A rank-one comparison for the transverse-field Ising model on a strip of three triangles

Each site has a spin ½ with Pauli matrices X, Y, Z, and a string is a product of these. Enclose the lowest eigenvalue E₀ of
  (a) H = 2Z₁Z₂ + Z₁Z₃ + Z₂Z₃ + Z₂Z₄ + Z₃Z₄ + Z₃Z₅ + 2Z₄Z₅ − 2X₁ − 3X₂ − 2X₃ − 3X₄ − 2X₅
  (b) H = −Z₁Z₂ + 2Z₁Z₃ − Z₂Z₃ + 2Z₂Z₄ − Z₃Z₄ + 2Z₃Z₅ − Z₄Z₅ − 5X₁ − 6X₂ − 6X₃ − 5X₄ − 6X₅
  (c) H = Z₁Z₂ + 2Z₁Z₃ + 2Z₂Z₃ + 2Z₂Z₄ + 2Z₃Z₄ + Z₃Z₅ + Z₄Z₅ − 3X₁ − 3X₂ − 4X₃ − 3X₄ − 4X₅

Bounds, including intermediate ones, are rounded outwards (lower ones down, upper ones up). Percentages come from the rounded numbers as printed.

(a) Write H = T + V, with T the field. Flipping all spins changes neither. In the Z basis and in binary order from all up, with the first spin kept up, V = 9, 3, 1, 3, 1, −1, −3, 3, 1, −5, −3, −1, −3, −5, −3, 3. Adding the two minima gives E₀ ≥ −12 − 5 = −17.

By Perron–Frobenius the ground state is even under that flip, and an even excitation of T's ground state φ reverses at least two X's. In the even sector, T's lowest level is −12 and its next is Δ = 2(2 + 2) = 8 higher, so there T ≥ −4 − 8|φ⟩⟨φ|. With D = V + 9.35, this gives H + 13.35 ≥ D − Δ|φ⟩⟨φ|. As D is positive, the right side is nonnegative just when ⟨φ|D⁻¹|φ⟩ ≤ 1/Δ, and φ weights all configurations equally. Counting equal values of V together, 16⟨φ|D⁻¹|φ⟩ is
  2/4.35 + 4/6.35 + 2/8.35 + 3/10.35 + 4/12.35 + 1/18.35 ≤ 1.9975 ≤ 16/8,
which proves E₀ ≥ −13.35.

For an upper bound, take these blocks side by side (unnormalized, with Z = 1 on ↑):
  2|↑↑⟩ + 3|↑↓⟩ + 3|↓↑⟩ + 2|↓↓⟩ on sites 1 and 2, with ⟨X₁⟩ = ⟨X₂⟩ = 12/13, ⟨Z₁⟩ = ⟨Z₂⟩ = 0, ⟨Z₁Z₂⟩ = −5/13
  3|↑↑↑⟩ + 5|↑↑↓⟩ + 5|↑↓↑⟩ + 4|↑↓↓⟩ + 4|↓↑↑⟩ + 5|↓↑↓⟩ + 5|↓↓↑⟩ + 3|↓↓↓⟩ on sites 3, 4 and 5, with ⟨X₃⟩ = 74/75, ⟨Z₃⟩ = ⟨Z₄⟩ = 0, ⟨X₄⟩ = ⟨X₅⟩ = 14/15, ⟨Z₃Z₄⟩ = ⟨Z₃Z₅⟩ = −7/75, ⟨Z₄Z₅⟩ = −1/3
A term's mean is the product of its parts' means in the blocks. This gives ⟨H⟩ = 2·(−5/13) − 7/75 − 7/75 + 2·(−1/3) − 2·(12/13) − 3·(12/13) − 2·(74/75) − 3·(14/15) − 2·(14/15) ≤ −12.8779.

Hence −13.35 ≤ E₀ ≤ −12.8779, a gap of 54% of the trial energy's depth below the lowest level of the field alone (at −12). Numerically (uncertified) E₀ ≈ −13.0841, so the lower bound has 56% of the slack.

(b) Now V = 2, 0, 2, −4, −2, 4, −6, −4, 2, 0, 10, 4, −6, 0, −2, 0. Adding the two minima gives E₀ ≥ −28 − 6 = −34.

In the even sector, T's lowest level is −28 and its next is Δ = 2(5 + 5) = 20 higher, so there T ≥ −8 − 20|φ⟩⟨φ|. With D = V + 20.75, this gives H + 28.75 ≥ D − Δ|φ⟩⟨φ|. Then 16⟨φ|D⁻¹|φ⟩ is
  2/14.75 + 2/16.75 + 2/18.75 + 4/20.75 + 3/22.75 + 2/24.75 + 1/30.75 ≤ 0.7997 ≤ 16/20,
which proves E₀ ≥ −28.75.

For an upper bound, take these blocks side by side:
  4|↑↑↑⟩ + 5|↑↑↓⟩ + 6|↑↓↑⟩ + 5|↑↓↓⟩ + 5|↓↑↑⟩ + 6|↓↑↓⟩ + 5|↓↓↑⟩ + 4|↓↓↓⟩ on sites 1, 3 and 5, with ⟨X₁⟩ = ⟨X₅⟩ = 50/51, ⟨Z₁⟩ = ⟨Z₃⟩ = ⟨Z₅⟩ = 0, ⟨X₃⟩ = 49/51, ⟨Z₁Z₃⟩ = ⟨Z₃Z₅⟩ = −10/51
  4|↑↑⟩ + 5|↑↓⟩ + 5|↓↑⟩ + 4|↓↓⟩ on sites 2 and 4, with ⟨X₂⟩ = ⟨X₄⟩ = 40/41, ⟨Z₂⟩ = ⟨Z₄⟩ = 0, ⟨Z₂Z₄⟩ = −9/41
This gives ⟨H⟩ = 2·(−10/51) + 2·(−9/41) + 2·(−10/51) − 5·(50/51) − 6·(40/41) − 6·(49/51) − 5·(40/41) − 6·(50/51) = −3506/123 ≤ −28.5040.

Hence −28.75 ≤ E₀ ≤ −28.5040, a gap of 49% of the trial energy's depth below the lowest level of the field alone (at −28). Numerically E₀ ≈ −28.6537, so the upper bound has 61% of the slack.

(c) Now V = 11, 7, 1, 1, −3, −3, −5, −1, 1, −3, −1, −1, −5, −5, 1, 5. Adding the two minima gives E₀ ≥ −17 − 5 = −22.

In the even sector, T's lowest level is −17 and its next is Δ = 2(3 + 3) = 12 higher, so there T ≥ −5 − 12|φ⟩⟨φ|. With D = V + 13.21, this gives H + 18.21 ≥ D − Δ|φ⟩⟨φ|. Then 16⟨φ|D⁻¹|φ⟩ is
  3/8.21 + 3/10.21 + 3/12.21 + 4/14.21 + 1/18.21 + 1/20.21 + 1/24.21 ≤ 1.3322 ≤ 16/12,
which proves E₀ ≥ −18.21.

For an upper bound, start from the state with X₁ = X₂ = X₃ = X₄ = X₅ = 1. With c = cos θ and s = sin θ, U = exp(iθG/2) has U†PU = cP + i·sPG if P anticommutes with G. Apply U in turn for
  G = Y₂Z₄, c₁ = 24/25, s₁ = −7/25
  G = Y₁Z₃, c₂ = 24/25, s₂ = −7/25
  G = Z₃Y₄, c₃ = 24/25, s₃ = −7/25
Only products of the fixed strings have nonzero means in the starting state, so ⟨Z₁Z₂⟩ = ⟨Z₂Z₃⟩ = ⟨Z₃Z₅⟩ = ⟨Z₄Z₅⟩ = 0, ⟨Z₁Z₃⟩ = s₂ = −7/25, ⟨Z₂Z₄⟩ = s₁c₃ = −168/625, ⟨Z₃Z₄⟩ = c₁s₃ = −168/625, ⟨X₁⟩ = c₂ = 24/25, ⟨X₂⟩ = c₁ = 24/25, ⟨X₃⟩ = c₂c₃ = 576/625, ⟨X₄⟩ = c₁c₃ = 576/625, ⟨X₅⟩ = 1. This gives ⟨H⟩ = 2·(−7/25) + 2·(−168/625) + 2·(−168/625) − 3·(24/25) − 3·(24/25) − 4·(576/625) − 3·(576/625) − 4 = −17.8464.

Hence −18.21 ≤ E₀ ≤ −17.8464, a gap of 43% of the trial energy's depth below the lowest level of the field alone (at −17). Numerically E₀ ≈ −18.0772, so the upper bound has 63% of the slack.